The one-dimensional soft-Coulomb model of H₄⁺

Three electrons on a continuous line repel by w(r) = 1/√(r² + 1), in atomic units. Fixed nuclei of charges 1, 1, 1 and 1 at x = −4, 0, 1.5 and 4 attract each with v(x) = −1/√((x + 4)² + 1) − 1/√(x² + 1) − 1/√((x − 1.5)² + 1) − 1/√((x − 4)² + 1). E is the lowest doublet, and E′ the lowest quartet. Nuclear repulsion is not included.

Bounds, including those on v, orbital energies and Onsager's cost, are rounded outwards (lower ones down, upper ones up). Gaps and the percentage recovered come from the printed numbers.

Cutting the line at ±12 with Neumann conditions can only lower E, and v ≥ −0.365 outside. With one, two or three electrons out there, their repulsion dropped and the rest bounded as below, the energy is at least −3.166 − 0.365 = −3.531, −1.885 − 2 × 0.365 = −2.615 or −3 × 0.365 = −1.095. So a lower bound for |x| < 12 holds on the whole line, up to −3.531.

At the nuclei, v(−4) = −1 − 1/√17 − 1/√31.25 − 1/√65 = −1.545, v(0) = −1/√17 − 1 − 1/√3.25 − 1/√17 = −2.040, v(1.5) = −1/√31.25 − 1/√3.25 − 1 − 1/√7.25 = −2.105 and v(4) = −1/√65 − 1/√17 − 1/√7.25 − 1 = −1.738. Inside the cuts, orbitals 1 to 4 have energies of at least −1.885, −1.505, −1.287, −1.117. Dropping w gives E ≥ −2 × 1.885 − 1.505 = −5.275.

Onsager: w is positive definite, so the three electrons with countercharges 0.6, 0.7, 0.8 and 0.6 at −4, 0, 1.5 and 4 have energy ≥ 0, self-terms included. In place of their repulsion, v becomes −0.4/√((x + 4)² + 1) − 0.3/√(x² + 1) − 0.2/√((x − 1.5)² + 1) − 0.4/√((x − 4)² + 1), at a cost of ½(3 + 0.6² + 0.7² + 0.8² + 0.6²)w(0) + 0.56w(1.5) + 0.48w(2.5) + 0.84w(4) + 0.48w(5.5) + 0.36w(8) ≤ 3.249. The new levels inside the cuts give E ≥ −2 × 0.522 − 0.410 − 3.249 = −4.703, recovering 45% of w's effect (about 1.27).

A preliminary trial state gives E ≤ −4. Bazley's inequality w ≥ P[P(w + c)⁻¹P]⁻¹P − c holds for any projection P and shift c > 0. If P keeps the orbital products with energy under the cutoff −4 + 3c, all others stay at or above −4, and a finite matrix gives the bound. Projected singly, the pairs in the orbitals (1,1,2), even or odd under exchange, would trade means for harmonic means:
pair | number | ⟨w⟩ | 1/⟨1/(w + 0.02)⟩ − 0.02
(1,1) even | 1 | 0.680 | 0.588
(1,2) odd | 1.5 | 0.494 − 0.108 ≈ 0.386 | 0.336
(1,2) even | 0.5 | 0.494 + 0.108 ≈ 0.602 | 0.491
First order is about −5.275 + 0.680 + 1.5 × 0.386 + 0.5 × 0.602 ≈ −3.715. The cutoff −3.94 keeps 27 doublets and gives −4.019. The best trial state's main configurations in the first eight orbitals have these uncertified weights.
orbitals | energy | in that matrix's lowest state | in the best trial state
(1,1,3) | −2 × 1.885 − 1.287 = −5.057 | 0.4281 | 0.4070
(1,1,2) | −2 × 1.885 − 1.505 = −5.275 | 0.1917 | 0.1811
(1,1,4) | −2 × 1.885 − 1.117 = −4.887 | 0.1774 | 0.1759
(1,2,3) | −1.885 − 1.505 − 1.287 = −4.677 | 0.1236 | 0.1398
(1,3,4) | −1.885 − 1.287 − 1.117 = −4.289 | 0.0274 | 0.0354
(2,2,3) | −2 × 1.505 − 1.287 = −4.297 | 0.0136 | 0.0156
(1,3,3) | −1.885 − 2 × 1.287 = −4.459 | 0.0072 | 0.0082
all others | – | 0.0310 | 0.0370

Rayleigh–Ritz with walls at ±12 gives upper bounds, and gaps are relative to w's effect, 1.27.
c | cutoff | Neumann states | lower | upper | gap | time
0.02 | −3.94 | 27 | −4.019 | −4.000 | 1.5% | 90 ms
0.2 | −3.4 | 74 | −4.0104 | −4.0058 | 0.36% | 0.12 s
0.5 | −2.5 | 231 | −4.0083 | −4.0070 | 0.10% | 0.19 s
1 | −1 | 814 | −4.00760 | −4.00729 | 0.024% | 0.85 s
So −4.00760 ≤ E ≤ −4.00729. The trial state has ⟨Σw⟩ ≈ 0.932 and largest natural occupations 1.878, 0.999, 0.111, 0.009, with 0.88, 0.67, 0.90 and 0.55 electrons nearest to x = −4, 0, 1.5 and 4.

The same method encloses the other state.
state | bound without w (inside the cuts) | main orbitals and weight | lower | upper | minus E
lowest quartet | −4.677 | (1,2,3), 77% | −3.868409 | −3.868382 | [0.138881, 0.139218]

Moving the four nuclei gives:
spacings | nuclear repulsion | that plus E | E′ − E
3, 0.5, 1.5 | 2.6834 | [−2.17975, −2.17885] | [0.45397, 0.45513]
3.5, 1, 2 | 2.1143 | [−2.27878, −2.27824] | [0.26030, 0.26129]
4, 1.5, 2.5 | 1.714082 | [−2.29352, −2.29320] | [0.138881, 0.139218]
4.5, 2, 3 | 1.4332 | [−2.26650, −2.26615] | [0.06970, 0.07017]
5.5, 3, 4 | 1.0757 | [−2.18294, −2.18281] | [0.01534, 0.01556]
So along this path the total has a local minimum between (3.5, 1, 2) and (4.5, 2, 3).